Lower bounds from smaller clusters, for a biexciton with hole masses 50 and 1 and electron masses 50 and 1 in a plane

Four point charges move in a continuous plane, with H = Σ pᵢ²/2mᵢ + Σᵢ<ⱼ qᵢqⱼ/rᵢⱼ and ħ = 1. Particles 1 to 4 have charges +1, −1, +1, −1 and masses 50, 50, 1, 1. E is the bottom of the spectrum, at zero total momentum. Labels such as 12 name groups of particles. Bound E by splitting H.

Bounds are rounded outwards (lower ones down, upper ones up). Gaps, and percentages of them, come from the printed numbers.

If H is split into pieces, E is at least the sum of their ground energies. An attraction −g/r with kinetic energy νk²/2, where the momentum k is conjugate to the separation, has the ground energy −2g²/ν. An isolated pair has ν = 1/mᵢ + 1/mⱼ:
attracting pairs | g | ν | energy alone
12 | 1 | 0.04 | −50
14, 23 | 1 | 1.02 | −1.961
34 | 1 | 2 | −1

Drop the repulsions (13, 24) and divide each particle's kinetic energy equally among its attractions. Rounded down, the pairs get ν₁₂ = 0.02; ν₁₄ = ν₂₃ = 0.51; ν₃₄ = 1, so E ≥ −2[1/0.02 + 2 × 1/0.51 + 1/1] ≥ −109.85. Better, particle 1 gives all to 12; 2 gives all to 12; 3 gives 0.67 to 23 and 0.33 to 34; 4 gives 0.67 to 14 and 0.33 to 34. Then ν₁₂ = 0.04; ν₁₄ = ν₂₃ = 0.67; ν₃₄ = 0.66, and E ≥ −2[1/0.04 + 2 × 1/0.67 + 1/0.66] ≥ −59.01.

At zero total momentum p₁ can be eliminated, and any combination Σcₙpₙ with cⱼ − cᵢ = 1 (and c₁ = 0) is conjugate to the separation of i and j. A semidefinite program picks
k₁₂ = p₂ + 0.52p₃ + 0.48p₄, ν₁₂ = 0.0398
k₁₄ = 0.17p₃ + p₄, ν₁₄ = 0.745
k₂₃ = p₃ + 0.17p₄, ν₂₃ = 0.745
k₃₄ = −0.5p₃ + 0.5p₄, ν₃₄ = 0.96
To three decimals, Σνk² is 0.04p₂² + 1.017p₃² + 1.016p₄² + 0.041p₂·p₃ + 0.038p₂·p₄ + 0.046p₃·p₄, and twice the kinetic energy is 0.04p₂² + 1.02p₃² + 1.02p₄² + 0.04p₂·p₃ + 0.04p₂·p₄ + 0.04p₃·p₄. Unrounded, the latter minus the former is positive semidefinite. So E ≥ −2[1/0.0398 + 2 × 1/0.745 + 1/0.96] ≥ −57.71.

A triple can also keep part of a repulsion. Each takes a positive part of the kinetic form, which fixes its three ν (rounded here, with their shares of the isolated values; the rest of each is spent in triples that lack that pair). Its energy is at least inf (hφ)/φ for its Hamiltonian h and any φ > 0 (Barta). Here log φ is a polynomial of 255 terms in compactified distances, and Bernstein expansions verify the infimum. With optimized shares:
124 (and likewise 123): potential −0.5/r₁₂ − 0.905/r₁₄ + 0.904/r₂₄, with ν₁₂ = 0.02000 (50%), ν₁₄ = 0.15679 (15%), ν₂₄ = 0.12818 (13%). Its pair 12 alone would have −25.00, and the triple is above −25.053.
234 (and likewise 134): potential −0.095/r₂₃ − 0.5/r₃₄ + 0.096/r₂₄, with ν₂₃ = 0.4622 (45%), ν₃₄ = 1.0000 (50%), ν₂₄ = 0.2728 (27%). Its pair 34 alone would have −0.500, and the triple is above −0.503.
So E ≥ −2 × 25.053 − 2 × 0.503 ≥ −51.12.

From above, the separately calculated fragments 12 + 34 give E ≤ −51.00, which 200 correlated Gaussians don't improve. Relative to that energy:
pieces | E ≥ | gap | seconds
pairs, equal shares | −109.85 | 115% | –
pairs, tuned shares | −59.01 | 16% | –
pairs, mixed momenta | −57.71 | 13% | 0.04
triples | −51.12 | 0.24% | 76
Thus −51.12 ≤ E ≤ −51.00, from the row for triples. Triples close 98% of the gap that pairs leave.

The rest is uncertified. The triples' own trial energies add up to −51.00, so all of their gap could come from bounding them, and not from the splitting. With the repulsions dropped, the best triples would give about −57.0. The last column is the loss, relative to |E|, of the best splitting without that triple and its copies.
triple | loss without it
124 (×2) | 5.8%
234 (×2) | under 0.5%